Delsarte–Yudin bounds for 76 axes on ℝP⁶ with the Gaussian core exp(−6r²)

N = 76 undirected axes in ℝ⁷ act as classical particles. Two at an angle θ have the distance r = sin θ. The energy E sums exp(−6r²) over all 2850 pairs, and E₀ is its minimum.

Bounds are rounded outwards (lower ones down, upper ones up). Gaps come from the printed bounds.

With t = cos²θ, a pair has f(t) = exp(6t − 6). The zonal polynomials of ℝP⁶ are P₁ = (7t − 1)/6, P₂ = (33t² − 18t + 1)/16, P₃ = (143t³ − 143t² + 33t − 1)/32, P₄ = (4199t⁴ − 6188t³ + 2730t² − 364t + 7)/384, … By the addition theorem, each structure factor S_k = 1 + (1/38) Σ_pairs P_k(t) is a sum of squares. For h = Σ c_k P_k,
E = 2888 c₀ − 38 h(1) + Σ_pairs (f − h) + 38 Σ_(k≥1) c_k S_k,
so E₀ ≥ 2888 c₀ − 38 h(1) if h ≤ f and c₁, c₂, … ≥ 0.

Where should h touch f? The uniform moments are ⟨t^j⟩ = 1/7, 1/21, 5/231, … If S₁ to S_m vanished, a particle's 75 partners would have Σ t^j = 76⟨t^j⟩ − 1 = 69/7, 55/21, 149/231, … up to j = m. Rule m, the Gauss or Radau quadrature for these sums, puts w partners at each root t of a polynomial. As f's derivatives are nonnegative, its Hermite interpolant there is an h ≤ f. Each has c_k ≥ 0, and proves E₀ ≥ 38 Σ w f. The last column is the rule's own 1 + Σ w P_(m+1)(t), which no real configuration can make negative. All entries are calculated from the unrounded t and w.
m | polynomial | t (w) | f(t) | lower bound | S_(m+1)
1 | 175t − 23 | 0.131 (75) | 0.005454 | 15.54 | −2.7
2 | t(207t − 55) | 0 (37.9), 0.266 (37.1) | 0.002479, 0.01221 | 20.777 | 0.23
At m = 3, 198t² − 45t − 1 has a root outside (0, 1). Rule 2 has S₄ = 2.5, S₅ = −0.036, S₆ = 1.3, S₇ = 1.0, S₈ = 0.96.

For an explicit h of degree 2, round the nodes to 0, 0.25, 0.25 (doubled where h is tangent). Calculated unrounded and shown to 7 decimals, f's divided differences are
order 0: 0.0024788, 0.011109, 0.011109
order 1: 0.034521, 0.066654
order 2: 0.128532
h = 0.0024788 + 0.034521t + 0.128532t(t − 0.25)
= 0.0024788 + 0.002388t + 0.128532t²
= 0.0089405 + 0.0621397 P₁ + 0.0623185 P₂.
Here f − h = t(t − 0.25)² f⁽³⁾(ξ)/6 ≥ 0, h(1) = 0.1333987 and E₀ ≥ 20.75.

Rule 2 violates S₅ ≥ 0. Linear programs go further, with h ≤ f proved in interval arithmetic.
degree | k > 2 held at S_k ≈ 0 | nearest shells t (w) with w ≥ 0.01, uncertified | lower bound | next S_k ≤ −0.002 (k ≤ 14) | seconds
5 | 5 | 0.001 (38.18), 0.267 (36.82) | 20.798 | – | 0.06

The best of 1000 numerical descents has, numerically, 11 kinds of site, with t from 0 to 0.407. Its verified energy gives 20.798 ≤ E₀ ≤ 21.102. Random positions average 36.83, so the correlation energy (the amount that the upper bound saves) is 15.73. Relative to the correlation energy, the gap is 35% at degree 1, 2.1% at 2 and 1.9% at 5.

Of the remaining gap of 0.304, Σ (f − h) supplies 53.5% (all shares are uncertified, and from unrounded values). Here the trial's pairs are assigned to the relaxed optimum's nearest shell in t:
r | partners, relaxed | partners, trial | share of gap
0.856 | 36.8 | 36.87 | 51.0%
1.000 | 38.2 | 38.13 | 2.5%
The S_k supply 46.5%. Forbidding P_k at degree 5 adds the last column to the relative gap. A 0 means zero within the solvers' tolerance.
k | c_k | relaxed S_k | trial S_k | share of gap | loss
1 | 0.0636 | 0 | 0.0077 | 6.1% | 82%
2 | 0.0648 | 0 | 0.020 | 16.4% | 32%
3 | 0 | 0.24 | 0.31 | 0% | 0
4 | 0 | 2.4 | 2.3 | 0% | 0
5 | 0.0155 | 0 | 0.12 | 24.0% | 0.13%

No slack term can exceed the gap, so a ground state has every r ≥ 0.38 (by interval bounds on the last f − h; the trial's least is 0.770) and S₁ ≤ 0.304/(38c₁) ≤ 0.13.